Low levels of the Deutsch potential, bounded by tangent power laws

In the continuum in three dimensions, H = −½∇² + V(r) in atomic units, with V(r) = −(1 − e^(−2r))/r. A level (n,ℓ) has n radial nodes and angular momentum ℓ. Bound (0,0), (0,1), (1,0), (0,2), (2,0), (1,2), (1,3) and (3,0), with errors relative to each level's binding energy.

Bounds are rounded outwards (lower ones down, upper ones up). Errors and gaps come from the printed numbers.

Here V′ = 1/r² − (1 + 2r)e^(−2r)/r² is positive, and V″ = 2(1 + 2r + 2r²)e^(−2r)/r³ − 2/r³. If V is a convex function of h(r), each tangent c + a h lies below V and bounds every level from below, by min–max. Concavity gives upper bounds. Any contact radius t is valid. The tables round the best t, and give the tangent's a and c, the level in the potential a h, and the bound that results. Errors are measured from the middle of the node count's intervals, in the last table.

For h = −1/r, rV″ + 2V′ = 4e^(−2r) is positive, so V is convex in h. Then a = 1 + (−1 − 2t)e^(−2t) and c = −2e^(−2t). The Coulomb levels give E ≥ c − 0.5a²/N², with N = n + ℓ + 1. This is best where t³V′ = t − t(1 + 2t)e^(−2t) equals N².
level | N | t | a | c | level of a h | lower | error
(0,0) | 1 | 1.34 | 0.7477 | −0.1371 | −0.2795 | −0.417 | 21%
(0,1) | 2 | 4 | 0.99698 | −0.00067 | −0.12425 | −0.1250 | 2.2%
(1,0) | 2 | 4 | 0.99698 | −0.0007 | −0.1242 | −0.125 | 20%
(0,2) | 3 | 9 | 0.9999997 | −3×10⁻⁸ | −0.0555555 | −0.055556 | 0.049%
(2,0) | 3 | 9 | 1.000 | −3×10⁻⁸ | −0.05556 | −0.0556 | 13%
(1,2) | 4 | 16 | 1.00000 | −3×10⁻¹⁴ | −0.0312500 | −0.031251 | 0.052%
(1,3) | 5 | 25 | 1.0000000 | −4×10⁻²² | −0.020000000 | −0.02000001 | 0.00073%
(3,0) | 4 | 16 | 1.000 | −3×10⁻¹⁴ | −0.03125 | −0.0313 | 9.8%

For h = r², rV″ − V′ = (3/r² + 6/r + 4)e^(−2r) − 3/r² is negative, so V is concave in h. Then a = 0.5/t³ − 0.5(1 + 2t)e^(−2t)/t³ and c = (1.5/t + 1)e^(−2t) − 1.5/t. The oscillator gives E ≤ c + M√(0.5a), with M = 4n + 2ℓ + 3. This is best where t³V′ = t − t(1 + 2t)e^(−2t) equals 0.25M².
level | M | t | a | c | level of a h | upper | error
(0,0) | 3 | 2.4 | 0.03444 | −0.6116 | 0.3937 | −0.217 | 37%
(0,1) | 5 | 6.3 | 0.00199953 | −0.23809 | 0.15810 | −0.079 | 35%
(1,0) | 7 | 12.3 | 0.0002687 | −0.1220 | 0.0811 | −0.040 | 62%
(0,2) | 7 | 12.2 | 0.0002754 | −0.12295 | 0.08214 | −0.0408 | 27%
(2,0) | 11 | 30 | 0.00001852 | −0.05000 | 0.03347 | −0.0165 | 66%
(1,2) | 11 | 30 | 0.00001852 | −0.05000 | 0.03347 | −0.0165 | 47%
(1,3) | 13 | 42 | 6.749×10⁻⁶ | −0.03571 | 0.02388 | −0.0118 | 41%
(3,0) | 15 | 56 | 2.847×10⁻⁶ | −0.02679 | 0.01790 | −0.0088 | 69%

For h = r, V″ = 2(1 + 2r + 2r²)e^(−2r)/r³ − 2/r³ is negative, so V is concave in h. Then a = 1/t² − (1 + 2t)e^(−2t)/t² and c = (2/t + 2)e^(−2t) − 2/t. By scaling, E ≤ c + 0.5ε(2a)^(2/3), where ε is a node-count bound for −∇² + r.
level | ε | t | a | c | level of a h | upper | error
(0,0) | 2.3382 | 2.1 | 0.209076 | −0.9081 | 0.6537 | −0.254 | 26%
(0,1) | 3.3613 | 5.6 | 0.03188 | −0.3571 | 0.2682 | −0.088 | 28%
(1,0) | 4.088 | 10.1 | 0.009803 | −0.1980 | 0.1486 | −0.049 | 53%
(0,2) | 4.2482 | 11.4 | 0.0076947 | −0.17544 | 0.13142 | −0.0440 | 21%
(2,0) | 5.5206 | 25 | 0.001600 | −0.08000 | 0.05994 | −0.0200 | 59%
(1,2) | 5.6298 | 26 | 0.0014793 | −0.07692 | 0.05801 | −0.0189 | 39%
(1,3) | 6.3322 | 38 | 0.0006925 | −0.05263 | 0.03934 | −0.0132 | 34%
(3,0) | 6.7868 | 46 | 0.00047259 | −0.043478 | 0.032682 | −0.0107 | 62%

A validated node count gives the true levels. They are shown with the gap between the best bounds above, the uncertified mean radius, and the local power 1 + rV″/V′ there:
level | E between | envelope gap | ⟨r⟩ | power
(0,0) | −0.3443 and −0.3442 | 47% | 2.13 | −0.72
(0,1) | −0.12229 and −0.12228 | 30% | 5.15 | −1.00
(1,0) | −0.1041 and −0.1040 | 73% | 7.18 | −1.00
(0,2) | −0.0555290 and −0.0555289 | 21% | 10.5 | −1.00
(2,0) | −0.04916 and −0.04915 | 72% | 15.2 | −1.00
(1,2) | −0.0312349 and −0.0312348 | 40% | 21.0 | −1.00
(1,3) | −0.01999987 and −0.01999986 | 34% | 31.5 | −1.00
(3,0) | −0.02850 and −0.02849 | 72% | 26.3 | −1.00

Of the seven steps between these levels in order of energy, the envelopes prove (0,0) < (0,1). Convexity in −1/r itself (Baumgartner–Grosse–Martin) puts (1,0) above (0,1), in fact by 0.018. Concavity in r² puts (1,0) below (0,2) and (2,0) below (1,2), in fact by 0.049 and 0.018.